# Decoupling the two spins with squares of Cholesky vectors: one N–H σ bond and one N–N π bond of trans-diazene

trans-diazene (H₂N₂, SMILES [H]/N=N/[H], with its heavy atoms numbered from the left). Bond lengths in Å: N2–N3 1.23; N3–H4 1.04. We keep 4 electrons in 4 localized RHF/6-31G* orbitals, and freeze the other 12. Filled in the mean field: 1 = π(N2–N3), 2 = σ(N3–H4). Empty: 3 = σ*(N3–H4), 4 = π*(N2–N3). The exchange integrals (pq|pq) listed below are rounded up, to keep the repulsion positive.

H = Σ h_pq E_pq + ½ Σ (pq|rs) (E_pq E_rs − δ_qr E_ps), where E_pq = a†_p↑ a_q↑ + a†_p↓ a_q↓. It is defined by these rounded integrals, in millihartree, with h_pq = h_qp and (pq|rs) = (qp|rs) = (rs|pq). Any others are zero.
h11 = −1898, h22 = −2462, h33 = −1433, h44 = −1611, h14 = 235, h23 = −229
(11|11) = 529, (11|22) = 438, (11|33) = 406, (11|44) = 542, (22|22) = 774, (22|33) = 678, (22|44) = 462, (33|33) = 656, (33|44) = 429, (44|44) = 584
(12|12) = 22, (13|13) = 12, (14|14) = 171, (23|23) = 173, (24|24) = 27, (34|34) = 17
(11|23) = 93, (22|14) = −129, (22|23) = 56, (33|14) = −115, (33|23) = 15, (44|23) = 110
(12|13) = 13, (12|24) = −23, (12|34) = −16, (13|24) = −14, (13|34) = −13, (14|23) = −53, (24|34) = 19

Proved bounds are rounded outwards, and the gaps between them come from the printed numbers. Means, estimates and other approximate numbers below are rounded one at a time, so a list of them can miss its exact total in the last digit, and one that shows as zero may just be small. The bounds and gains that are used to compare choices come from unrounded coefficients, so a proof with rounded ones can differ from them. Choices that are combined are tuned again together, so their gains do not simply add.

The aim is to bound the lowest energy E of 4 electrons from below. Every level has a state with two electrons of each spin. One spin then has 6 states, against 36 for both together. So the plan is to pay for the repulsion between opposite spins with squares, and to solve what is left for each spin exactly.

## A trial state

H is small enough to diagonalize numerically, so we use the ground state and its energy to choose a short trial state, allowing up to seven configurations and 26 determinants in all. For an upper bound, mix these configurations, where |2200⟩ means a†_1↑ a†_1↓ a†_2↑ a†_2↓ acting on the vacuum, and so on:
φ1 = |2200⟩
φ2 = |0202⟩
φ3 = |2020⟩
φ4 = |↑↑↓↓⟩ − 2|↑↓↑↓⟩ + |↑↓↓↑⟩ + |↓↑↑↓⟩ − 2|↓↑↓↑⟩ + |↓↓↑↑⟩
φ5 = |0022⟩
The determinant |2200⟩ has the energy −2·1898 − 2·2462 + 529 + 774 + 4·438 − 2·22 = −5709. By the Slater–Condon rules, the lower triangle of ⟨φi|H + 5709|φj⟩ is
φ1: 0
φ2: 171, 715
φ3: 173, 0, 1832
φ4: −318, −222, −222, 16950
φ5: 0, 173, 171, −318, 2543
Take ψ = 200 φ1 − 44 φ2 − 18 φ3 + 3 φ4 + 5 φ5. Then ⟨ψ|H + 5709|ψ⟩ = −2476723 and ⟨ψ|ψ⟩ = 42393, so E ≤ −5709 − 2476723/42393 ≤ −5767.4.

## The repulsion between the spins

For one spin, let δn1 be the occupation of orbital 1 less its value in φ1, let T12 = a†_1 a_2 + a†_2 a_1, and so on, and let X_pq be δn_p for p = q and T_pq for p < q. Then
H = −2179 + H↑ + H↓ + C, with C = Σ (pq|rs) X_pq↑ X_rs↓.
Here H↑ has all the terms that act only on up electrons, along with the mean field of the down electrons in φ1, and likewise H↓. Eliminate δn4, since the δn add up to zero, and factorize C by Cholesky's method, each time taking the largest remaining diagonal element among the T that excite φ1. With the vectors rounded, and their weights lowered to keep the rest positive,
C = 172 L1↑ L1↓ + 153 L2↑ L2↓ + 26 L3↑ L3↓ + 4 L4↑ L4↓ + C′
L1 = T23 − 0.1 δn1 − 0.31 δn2 − 0.55 δn3 − 0.31 T14
L2 = T14 − 0.03 δn1 − 0.94 δn2 − 0.93 δn3
L3 = T24 − 0.85 T12 − 0.52 T13 + 0.7 T34
L4 = T13 + 0.3 T12 − 0.1 T24 − 0.71 T34
Exact elimination shows that the matrix of C′ is positive too, so C′ is a sum of more such terms.

## The plain squares

The square (L↑ + L↓)² shows that L↑ L↓ ≥ −½ L↑² − ½ L↓². Using this for every term cancels the repulsion within each spin too, and leaves each spin the one-electron operator
F = −1956.5 − 331 δn1 − 536 δn2 + 306 δn3 − 2.5 δn4 − 5 T14 + 17.5 T23
Its lowest eigenvalue, rounded down and checked in exact arithmetic, gives Onsager's bound, E ≥ −2179 − 2·1957 = −6093, which is about 325.6 below the upper bound. In φ1, each T_ia from a filled to an empty orbital has ⟨T_ia²⟩ = 1, so these squares have the mean Σ (ia|ia) = 12 + 171 + 173 + 27 = 383.

## Squares that nearly vanish

Let A be the anti-Hermitian partner of L, with a†_i a_a − a†_a a_i in place of each such T_ia, and no other terms. Then L + A annihilates φ1. For any w > 0 and any y,
w |L↑ + y A↑ + L↓/4w|² = ½ L↑ L↓ + w |L↑ + y A↑|² + L↓²/16w,
where |B|² = B†B, and the same square with the spins exchanged pays for the other half. The plain square has w = ¼ and y = 0. With y near 1, a larger w lowers φ1 less, but lowers the state that L excites more. Suppose that L has the weight K, and that the state excited by its first T lies Δ above φ1 in F. If nothing else mattered, the best values would be w = √(Δ² + K²)/4K and y = Δ/√(Δ² + K²), and would raise the bound by K + Δ − √(Δ² + K²).

That estimate takes each vector alone, and ignores all other states and terms. The last column is what each really adds to those above it, with every w and y tuned (computed, not proved).

| vector | K | Δ | estimated w | estimated gain | computed gain |
| --- | --- | --- | --- | --- | --- |
| L1 | 172 | 842 | 1.2 | 154.6 | 159.0 |
| L2 | 153 | 328.5 | 0.6 | 119.1 | 96.3 |
| L3 | 26 | 533.5 | 5.1 | 25.4 | 34.0 |
| L4 | 4 | 637 | 39.8 | 4.0 | 2.6 |

Treat L1, L2, L3 and L4, and keep the plain squares for the rest. Each spin is then left with the matrix F − Σ K (w |L + y A|² + L²/16w − ½ L²). Rounding can spoil the best w and y, so for a proof we tune them three times, with different safety margins, and keep the best rounded set.
Tuning gives (w, y) = (0.75, 0.91) for L1, (w, y) = (0.44, 0.82) for L2, (w, y) = (1.36, 1.13) for L3 and (w, y) = (1.2, 0.9) for L4. With one spin's occupations written in a row, the diagonal elements of its matrix are then about
1100: −1811, 1010: −1488, 0110: −1416, 1001: −1614, 0101: −1795, 0011: −1597
Its lowest eigenvector has a weight of about 0.09 on the mean field, and its lowest eigenvalue is at least −1811.2. So E ≥ −2179 − 2·1811.2 = −5801.4.

The lower bound is at most 34.0 below the upper bound. Evaluating each nonnegative part in ψ shows where that slack lies.

| part | slack |
| --- | --- |
| the squares for L1 | 8.4 |
| the squares for L2 | 4.8 |
| the squares for L3 | 6.6 |
| the squares for L4 | 0.8 |
| the plain squares for the rest of C | 7.5 |
| each spin's matrix, above its lowest eigenvalue | 5.9 |

We also tried measuring each X in the squares from a new centre, found by a numerical search. A proof with the new centres doesn't raise the bound, so keep the simpler one.

## Result

So −5801.4 ≤ E ≤ −5767.4 is proved for this Hamiltonian. The window is 34.0 millihartree wide, against the 58.4 by which the upper bound lies below the mean-field determinant. Diagonalizing in floating point gives E ≈ −5767.9, which isn't part of the proof.

# The same method for one N–H σ bond and one N–N π bond of trans-diazene with its N3–H4 bond stretched to 1.45 Å

trans-diazene (H₂N₂, SMILES [H]/N=N/[H], with its heavy atoms numbered from the left), with its N3–H4 bond stretched from 1.04 to 1.45 Å. Bond lengths in Å: N2–N3 1.23. We keep 4 electrons in 4 localized RHF/6-31G* orbitals, and freeze the other 12. Filled in the mean field: 1 = π(N2–N3), 2 = σ(N3–H4). Empty: 3 = σ*(N3–H4), 4 = π*(N2–N3). The exchange integrals (pq|pq) listed below are rounded up, to keep the repulsion positive.

H = Σ h_pq E_pq + ½ Σ (pq|rs) (E_pq E_rs − δ_qr E_ps), where E_pq = a†_p↑ a_q↑ + a†_p↓ a_q↓. It is defined by these rounded integrals, in units of 5 millihartree, with h_pq = h_qp and (pq|rs) = (qp|rs) = (rs|pq). Any others are zero.
h11 = −366, h22 = −388, h33 = −294, h44 = −307, h14 = 37, h23 = −50
(11|11) = 107, (11|22) = 79, (11|33) = 78, (11|44) = 109, (22|22) = 118, (22|33) = 113, (22|44) = 82, (33|33) = 116, (33|44) = 82, (44|44) = 117
(12|12) = 3, (13|13) = 3, (14|14) = 35, (23|23) = 36, (24|24) = 4, (34|34) = 3
(11|23) = 22, (22|14) = −20, (22|23) = 8, (33|14) = −20, (33|23) = 4, (44|14) = −1, (44|23) = 25
(12|13) = 2, (12|24) = −3, (12|34) = −2, (13|24) = −2, (13|34) = −2, (14|23) = −11, (24|34) = 3

The aim is to bound the lowest energy E of 4 electrons from below. Every level has a state with two electrons of each spin. One spin then has 6 states, against 36 for both together.

## A trial state

H is small enough to diagonalize numerically, so we use the ground state and its energy to choose a short trial state, allowing up to seven configurations and 26 determinants in all. For an upper bound, mix these configurations, where |2200⟩ means a†_1↑ a†_1↓ a†_2↑ a†_2↓ acting on the vacuum, and so on:
φ1 = |2200⟩
φ2 = |0202⟩
φ3 = |2020⟩
φ4 = |↑↑↓↓⟩ − 2|↑↓↑↓⟩ + |↑↓↓↑⟩ + |↓↑↑↓⟩ − 2|↓↑↓↑⟩ + |↓↓↑↑⟩
φ5 = |0022⟩
The determinant |2200⟩ has the energy −2·366 − 2·388 + 107 + 118 + 4·79 − 2·3 = −973. By the Slater–Condon rules, the lower triangle of ⟨φi|H + 973|φj⟩ is
φ1: 0
φ2: 35, 138
φ3: 36, 0, 182
φ4: −66, −54, −54, 2310
φ5: 0, 36, 35, −66, 326
Take ψ = 100 φ1 − 23 φ2 − 19 φ3 + 2 φ4 + 5 φ5. Then ⟨ψ|H + 973|ψ⟩ = −175284 and ⟨ψ|ψ⟩ = 10963, so E ≤ −973 − 175284/10963 ≤ −988.98.

## The repulsion between the spins

For one spin, let δn1 be the occupation of orbital 1 less its value in φ1, let T12 = a†_1 a_2 + a†_2 a_1, and so on, and let X_pq be δn_p for p = q and T_pq for p < q. Then
H = −383 + H↑ + H↓ + C, with C = Σ (pq|rs) X_pq↑ X_rs↓.
Eliminate δn4, since the δn add up to zero, and factorize C by Cholesky's method, each time taking the largest remaining diagonal element among the T that excite φ1. With the vectors rounded, and their weights lowered to keep the rest positive,
C = 35.8 L1↑ L1↓ + 31.3 L2↑ L2↓ + 3.9 L3↑ L3↓ + 2 L4↑ L4↓ + C′
L1 = T23 − 0.08 δn1 − 0.47 δn2 − 0.58 δn3 − 0.31 T14
L2 = T14 − 0.77 δn2 − 0.81 δn3
L3 = T24 − 0.75 T12 − 0.5 T13 + 0.75 T34
L4 = T13 + 0.27 T12 − 0.02 T24 − 0.27 T34
Exact elimination shows that the matrix of C′ is positive too, so C′ is a sum of more such terms.

## The plain squares

The square (L↑ + L↓)² shows that L↑ L↓ ≥ −½ L↑² − ½ L↓². Using this for every term cancels the repulsion within each spin too, and leaves each spin the one-electron operator
F = −334 − 68 δn1 − 74.5 δn2 + 9 δn3 − 4.5 δn4 + 1.5 T23
Its lowest eigenvalue, rounded down and checked in exact arithmetic, gives Onsager's bound, E ≥ −383 − 2·334.03 = −1051.06, which is about 62.08 below the upper bound. In φ1, each T_ia from a filled to an empty orbital has ⟨T_ia²⟩ = 1, so these squares have the mean Σ (ia|ia) = 3 + 35 + 36 + 4 = 78.

## Squares that nearly vanish

The last column is what each really adds to those above it, with every w and y tuned (computed, not proved).

| vector | K | Δ | estimated w | estimated gain | computed gain |
| --- | --- | --- | --- | --- | --- |
| L1 | 35.8 | 83.5 | 0.6 | 28.45 | 29.57 |
| L2 | 31.3 | 63.5 | 0.6 | 24.00 | 19.91 |
| L3 | 3.9 | 70 | 4.5 | 3.79 | 4.59 |
| L4 | 2 | 77 | 9.6 | 1.97 | 1.44 |

Treat L1, L2, L3 and L4, and keep the plain squares for the rest.
Tuning gives (w, y) = (0.54, 0.78) for L1, (w, y) = (0.46, 0.84) for L2, (w, y) = (0.93, 1.21) for L3 and (w, y) = (0.91, 0.98) for L4. With one spin's occupations written in a row, the diagonal elements of its matrix are then about
1100: −306.1, 1010: −288.1, 0110: −271.4, 1001: −284.1, 0101: −301.9, 0011: −302.7
Its lowest eigenvector has a weight of about 0.97 on the mean field, and its lowest eigenvalue is at least −306.3. So E ≥ −383 − 2·306.3 = −995.6.

The lower bound is at most 6.62 below the upper bound.

| part | slack |
| --- | --- |
| the squares for L1 | 1.14 |
| the squares for L2 | 0.72 |
| the squares for L3 | 1.25 |
| the squares for L4 | 0.32 |
| the plain squares for the rest of C | 1.71 |
| each spin's matrix, above its lowest eigenvalue | 1.47 |
| rounding of the total and of the rows above | 0.01 |

We also tried measuring each X in the squares from a new centre, found by a numerical search. A proof with the new centres raises the bound by only about 0.18, so keep the simpler one.

## Result

So −995.60 ≤ E ≤ −988.98 is proved for this Hamiltonian. The window is 6.62 wide (about 33 millihartree), against the 15.98 by which the upper bound lies below the mean-field determinant. Diagonalizing in floating point gives E ≈ −989.10, which isn't part of the proof.

# The same method for one N–H σ bond and one N–N π bond of trans-diazene with its N3–H4 bond stretched to 2.10 Å

trans-diazene (H₂N₂, SMILES [H]/N=N/[H], with its heavy atoms numbered from the left), with its N3–H4 bond stretched from 1.04 to 2.10 Å. Bond lengths in Å: N2–N3 1.23. We keep 4 electrons in 4 localized RHF/6-31G* orbitals, and freeze the other 12. Filled in the mean field: 1 = π(N2–N3), 2 = σ(N3–H4). Empty: 3 = σ*(N3–H4), 4 = π*(N2–N3). The exchange integrals (pq|pq) listed below are rounded up, to keep the repulsion positive.

H = Σ h_pq E_pq + ½ Σ (pq|rs) (E_pq E_rs − δ_qr E_ps), where E_pq = a†_p↑ a_q↑ + a†_p↓ a_q↓. It is defined by these rounded integrals, in millihartree, with h_pq = h_qp and (pq|rs) = (qp|rs) = (rs|pq). Any others are zero.
h11 = −1762, h22 = −1510, h33 = −1399, h44 = −1462, h14 = 138, h23 = −262
(11|11) = 538, (11|22) = 339, (11|33) = 377, (11|44) = 547, (22|22) = 451, (22|33) = 457, (22|44) = 354, (33|33) = 489, (33|44) = 400, (44|44) = 584
(12|12) = 9, (13|13) = 10, (14|14) = 175, (23|23) = 183, (24|24) = 10, (34|34) = 14
(11|14) = 4, (11|23) = 128, (22|14) = −75, (22|23) = 13, (33|14) = −76, (33|23) = 33, (44|14) = −8, (44|23) = 143
(12|13) = 8, (12|24) = −8, (12|34) = −9, (13|24) = −8, (13|34) = −8, (14|23) = −55, (24|34) = 10

The aim is to bound the lowest energy E of 4 electrons from below. Every level has a state with two electrons of each spin. One spin then has 6 states, against 36 for both together.

## A trial state

H is small enough to diagonalize numerically, so we use the ground state and its energy to choose a short trial state, allowing up to seven configurations and 26 determinants in all. For an upper bound, mix these configurations, where |2200⟩ means a†_1↑ a†_1↓ a†_2↑ a†_2↓ acting on the vacuum, and so on:
φ1 = |2200⟩
φ2 = |2020⟩
φ3 = |0202⟩
φ4 = |0022⟩
φ5 = |↑↓↑↓⟩ − |↑↓↓↑⟩ − |↓↑↑↓⟩ + |↓↑↓↑⟩
The determinant |2200⟩ has the energy −2·1762 − 2·1510 + 538 + 451 + 4·339 − 2·9 = −4217. By the Slater–Condon rules, the lower triangle of ⟨φi|H + 4217|φj⟩ is
φ1: 0
φ2: 183, 410
φ3: 175, 0, 704
φ4: 0, 175, 183, 1140
φ5: 126, 74, 74, 126, 1568
Take ψ = 100 φ1 − 37 φ2 − 23 φ3 + 9 φ4 − 5 φ5. Then ⟨ψ|H + 4217|ψ⟩ = −1379206 and ⟨ψ|ψ⟩ = 12079, so E ≤ −4217 − 1379206/12079 ≤ −4331.1.

## The repulsion between the spins

For one spin, let δn1 be the occupation of orbital 1 less its value in φ1, let T12 = a†_1 a_2 + a†_2 a_1, and so on, and let X_pq be δn_p for p = q and T_pq for p < q. Then
H = −1667 + H↑ + H↓ + C, with C = Σ (pq|rs) X_pq↑ X_rs↓.
Eliminate δn4, since the δn add up to zero, and factorize C by Cholesky's method, each time taking the largest remaining diagonal element among the T that excite φ1. With the vectors rounded, and their weights lowered to keep the rest positive,
C = 182 L1↑ L1↓ + 157 L2↑ L2↓ + 9 L3↑ L3↓ + 4 L4↑ L4↓ + C′
L1 = T23 − 0.08 δn1 − 0.71 δn2 − 0.6 δn3 − 0.3 T14
L2 = T14 + 0.05 δn1 − 0.67 δn2 − 0.64 δn3
L3 = T13 + 0.8 T12 − 0.8 T24 − 0.8 T34
L4 = T24 − 0.53 T12 − 0.19 T13 + T34
Exact elimination shows that the matrix of C′ is positive too, so C′ is a sum of more such terms.

## The plain squares

The square (L↑ + L↓)² shows that L↑ L↓ ≥ −½ L↑² − ½ L↓². Using this for every term cancels the repulsion within each spin too, and leaves each spin the one-electron operator
F = −1464 − 374 δn1 − 256.5 δn2 − 79 δn3 − 51.5 δn4 + 6 T14 − 12 T23
Its lowest eigenvalue, rounded down and checked in exact arithmetic, gives Onsager's bound, E ≥ −1667 − 2·1465 = −4597, which is about 265.9 below the upper bound. In φ1, each T_ia from a filled to an empty orbital has ⟨T_ia²⟩ = 1, so these squares have the mean Σ (ia|ia) = 10 + 175 + 183 + 10 = 378.

## Squares that nearly vanish

The last column is what each really adds to those above it, with every w and y tuned (computed, not proved).

| vector | K | Δ | estimated w | estimated gain | computed gain |
| --- | --- | --- | --- | --- | --- |
| L1 | 182 | 177.5 | 0.3 | 105.3 | 102.9 |
| L2 | 157 | 322.5 | 0.6 | 120.8 | 109.4 |
| L3 | 9 | 295 | 8.2 | 8.9 | 11.2 |
| L4 | 4 | 205 | 12.8 | 4.0 | 4.5 |

Treat L1, L2, L3 and L4, and keep the plain squares for the rest.
Tuning gives (w, y) = (0.32, 0.62) for L1, (w, y) = (0.5, 0.87) for L2, (w, y) = (0.76, 1.08) for L3 and (w, y) = (1, 1.3) for L4. With one spin's occupations written in a row, the diagonal elements of its matrix are then about
1100: −1348, 1010: −1329, 0110: −1209, 1001: −1308, 0101: −1326, 0011: −1348
Its lowest eigenvector has a weight of about 0.83 on the mean field, and its lowest eigenvalue is at least −1351. So E ≥ −1667 − 2·1351 = −4369.

The lower bound is at most 37.9 below the upper bound.

| part | slack |
| --- | --- |
| the squares for L1 | 5.0 |
| the squares for L2 | 2.2 |
| the squares for L3 | 3.5 |
| the squares for L4 | 2.5 |
| the plain squares for the rest of C | 11.8 |
| each spin's matrix, above its lowest eigenvalue | 12.9 |

## Recentring

Each spin can now move away from the mean field without paying for the repulsion between the two spins' displacements. To make it pay, measure each X from a new centre x. Then
C = Σ (pq|rs) [(X↑ − x)_pq (X↓ − x)_rs + x_pq (X↑ + X↓ − x)_rs].
Treat the first term as before, with the same A, and give each spin its own linear term and half of the constant. The best centres are the means of the X in the lowest state, or mixture of states, that results.

In the present eigenvector, the largest means are about −0.13 for δn2, −0.27 for T14 and 0.53 for T23. A numerical search leads to the centres −0.07 for δn1, −0.13 for δn2, 0.13 for δn3 and 0.07 for δn4.
Tuning gives (w, y) = (0.36, 0.63) for L1, (w, y) = (0.5, 0.87) for L2, (w, y) = (0.68, 1.24) for L3 and (w, y) = (0.58, 1.13) for L4. With one spin's occupations written in a row, the diagonal elements of its matrix are then about
1100: −1345, 1010: −1336, 0110: −1208, 1001: −1285, 0101: −1316, 0011: −1345
Its lowest eigenvector has a weight of about 0.03 on the mean field, and its lowest eigenvalue is at least −1345.5. So E ≥ −1667 − 2·1345.5 = −4358.

The lower bound is at most 26.9 below the upper bound.

| part | slack |
| --- | --- |
| the squares for L1 | 3.2 |
| the squares for L2 | 2.2 |
| the squares for L3 | 4.4 |
| the squares for L4 | 1.6 |
| the plain squares for the rest of C | 10.8 |
| each spin's matrix, above its lowest eigenvalue | 4.7 |

## Result

So −4358.0 ≤ E ≤ −4331.1 is proved for this Hamiltonian. The window is 26.9 millihartree wide, against the 114.1 by which the upper bound lies below the mean-field determinant. Diagonalizing in floating point gives E ≈ −4331.5, which isn't part of the proof.

# The same method for 6 electrons in 4 orbitals of thionyl imide with its H–N–S–O dihedral at 150°

Thionyl imide (HNOS, SMILES N=S=O), turned about its N–S bond so that the dihedral H–N–S–O is 150° (from 180°). Bond lengths in Å: N–S 1.52; S–O 1.44. We keep 6 electrons in 4 delocalized RHF/cc-pVDZ orbitals, named by their main parts, and freeze the other 26. Filled in the mean field: 1 = π(S–O) + π(N–S) − sp(N), 2 = π(S–O) + sp(N), 3 = π(S–O) − π(N–S). Empty: 4 = π*(N–S–O). The exchange integrals (pq|pq) listed below are rounded up, to keep the repulsion positive.

H = Σ h_pq E_pq + ½ Σ (pq|rs) (E_pq E_rs − δ_qr E_ps), where E_pq = a†_p↑ a_q↑ + a†_p↓ a_q↓. It is defined by these rounded integrals, in millihartree, with h_pq = h_qp and (pq|rs) = (qp|rs) = (rs|pq). Any others are zero.
h11 = −2409, h22 = −2570, h33 = −2320, h44 = −2056, h12 = 204, h13 = 111, h14 = −102, h23 = 84, h24 = −49, h34 = 225
(11|11) = 407, (11|22) = 405, (11|33) = 395, (11|44) = 396, (22|22) = 538, (22|33) = 415, (22|44) = 394, (33|33) = 434, (33|44) = 401, (44|44) = 421
(12|12) = 119, (13|13) = 99, (14|14) = 75, (23|23) = 63, (24|24) = 43, (34|34) = 121
(11|12) = −11, (11|13) = 4, (11|14) = 22, (11|23) = 17, (11|24) = −1, (11|34) = −3, (22|12) = −117, (22|13) = −36, (22|14) = 35, (22|23) = −47, (22|24) = 27, (22|34) = −90, (33|12) = −16, (33|13) = −2, (33|14) = 50, (33|23) = −2, (33|24) = 28, (33|34) = −30, (44|12) = −1, (44|13) = −13, (44|14) = 2, (44|23) = −7, (44|24) = −1, (44|34) = −17
(12|13) = 69, (12|14) = −22, (12|23) = 41, (12|24) = 3, (12|34) = 96, (13|14) = 18, (13|23) = 44, (13|24) = 35, (13|34) = 85, (14|23) = 30, (14|24) = 25, (14|34) = −11, (23|24) = −7, (23|34) = 56, (24|34) = 4

The aim is to bound the lowest energy E of 6 electrons from below. Every level has a state with three electrons of each spin. One spin then has 4 states, against 16 for both together.

## A trial state

H is small enough to diagonalize numerically, so we use the ground state and its energy to choose a short trial state, allowing up to seven configurations and 26 determinants in all. For an upper bound, mix these configurations, where |↑22↓⟩ means a†_1↑ a†_2↑ a†_2↓ a†_3↑ a†_3↓ a†_4↓ acting on the vacuum, and so on:
φ1 = |2220⟩
φ2 = |2202⟩
φ3 = |0222⟩
φ4 = |↑22↓⟩ − |↓22↑⟩
φ5 = |2022⟩
φ6 = |↑↓22⟩ − |↓↑22⟩
φ7 = |↑2↓2⟩ − |↓2↑2⟩
The determinant |2220⟩ has the energy −2·2409 − 2·2570 − 2·2320 + 407 + 538 + 434 + 4·405 + 4·395 + 4·415 − 2·119 − 2·99 − 2·63 = −8921. By the Slater–Condon rules, the lower triangle of ⟨φi|H + 8921|φj⟩ is
φ1: 0
φ2: 121, 523
φ3: 75, 99, 808
φ4: 4, −170, −36, 922
φ5: 43, 63, 119, −6, 791
φ6: −50, −88, −32, −40, 180, 1702
φ7: 22, −26, −38, 68, −82, 208, 1478
Take ψ = 50 φ1 − 11 φ2 − 3 φ3 − 2 φ4 − 2 φ5 + φ6 − φ7. Then ⟨ψ|H + 8921|ψ⟩ = −88543 and ⟨ψ|ψ⟩ = 2646, so E ≤ −8921 − 88543/2646 ≤ −8954.4.

## The repulsion between the spins

For one spin, let δn1 be the occupation of orbital 1 less its value in φ1, let T12 = a†_1 a_2 + a†_2 a_1, and so on, and let X_pq be δn_p for p = q and T_pq for p < q. Then
H = −3809 + H↑ + H↓ + C, with C = Σ (pq|rs) X_pq↑ X_rs↓.
Eliminate δn4, since the δn add up to zero, and factorize C by Cholesky's method, each time taking the largest remaining diagonal element among the T that excite φ1. With the vectors rounded, and their weights lowered to keep the rest positive,
C = 119 L1↑ L1↓ + 73 L2↑ L2↓ + 34 L3↑ L3↓ + C′
L1 = T34 + 0.12 δn1 − 0.6 δn2 − 0.11 δn3 + 0.79 T12 + 0.7 T13 − 0.09 T14 + 0.46 T23 + 0.03 T24
L2 = T14 + 0.29 δn1 + 0.36 δn2 + 0.63 δn3 − 0.18 T12 + 0.34 T13 + 0.47 T23 + 0.34 T24
L3 = T24 − 0.22 δn1 + 0.62 δn2 + 0.4 δn3 + 0.13 T12 + 0.7 T13 + 0.01 T14 − 0.59 T23 + 0.01 T34
Exact elimination shows that the matrix of C′ is positive too, so C′ is a sum of more such terms.

## The plain squares

The square (L↑ + L↓)² shows that L↑ L↓ ≥ −½ L↑² − ½ L↓². Using this for every term cancels the repulsion within each spin too, and leaves each spin the one-electron operator
F = −2675.5 − 345 δn1 − 235.5 δn2 − 190.5 δn3 − 4 δn4 − 54.5 T12 + 27 T13 + 56 T14 + 8 T23 + 29 T24 − 3 T34
Its lowest eigenvalue, rounded down and checked in exact arithmetic, gives Onsager's bound, E ≥ −3809 − 2·2686.2 = −9181.4, which is about 227.0 below the upper bound. In φ1, each T_ia from a filled to an empty orbital has ⟨T_ia²⟩ = 1, so these squares have the mean Σ (ia|ia) = 75 + 43 + 121 = 239.

## Squares that nearly vanish

The last column is what each really adds to those above it, with every w and y tuned (computed, not proved).

| vector | K | Δ | estimated w | estimated gain | computed gain |
| --- | --- | --- | --- | --- | --- |
| L1 | 119 | 186.5 | 0.5 | 84.3 | 92.1 |
| L2 | 73 | 341 | 1.2 | 65.3 | 49.3 |
| L3 | 34 | 231.5 | 1.7 | 31.5 | 27.1 |

Treat L1, L2 and L3, and keep the plain squares for the rest.
Tuning gives (w, y) = (0.34, 0.82) for L1, (w, y) = (0.47, 1.02) for L2 and (w, y) = (0.53, 0.94) for L3. With one spin's occupations written in a row, the diagonal elements of its matrix are then about
1110: −2596, 1101: −2598, 1011: −2522, 0111: −2456
Its lowest eigenvector has a weight of about 0.00 on the mean field, and its lowest eigenvalue is at least −2602.4. So E ≥ −3809 − 2·2602.4 = −9013.8.

The lower bound is at most 59.4 below the upper bound.

| part | slack |
| --- | --- |
| the squares for L1 | 16.2 |
| the squares for L2 | 17.0 |
| the squares for L3 | 8.2 |
| the plain squares for the rest of C | 6.7 |
| each spin's matrix, above its lowest eigenvalue | 11.3 |

## Recentring

Each spin can now move away from the mean field without paying for the repulsion between the two spins' displacements. To make it pay, measure each X from a new centre x.

In the present eigenvector, the largest means are about −0.97 for δn3, 1.00 for δn4 and −0.25 for T13. A numerical search leads to the centres −0.13 for δn3, 0.13 for δn4, −0.01 for T12, −0.05 for T13, −0.02 for T14, −0.05 for T23, 0.02 for T24 and 0.06 for T34.
Tuning gives (w, y) = (0.36, 0.76) for L1, (w, y) = (0.68, 0.92) for L2 and (w, y) = (0.72, 1.04) for L3. With one spin's occupations written in a row, the diagonal elements of its matrix are then about
1110: −2594, 1101: −2592, 1011: −2558, 0111: −2496
Its lowest eigenvector has a weight of about 0.01 on the mean field, and its lowest eigenvalue is at least −2594.9. So E ≥ −3809 − 2·2594.9 = −8998.8.

The lower bound is at most 44.4 below the upper bound.

| part | slack |
| --- | --- |
| the squares for L1 | 16.1 |
| the squares for L2 | 11.3 |
| the squares for L3 | 6.8 |
| the plain squares for the rest of C | 6.9 |
| each spin's matrix, above its lowest eigenvalue | 3.4 |
| rounding of the total and of the rows above | −0.1 |

## Result

So −8998.8 ≤ E ≤ −8954.4 is proved for this Hamiltonian. The window is 44.4 millihartree wide, against the 33.4 by which the upper bound lies below the mean-field determinant. Diagonalizing in floating point gives E ≈ −8954.8, which isn't part of the proof.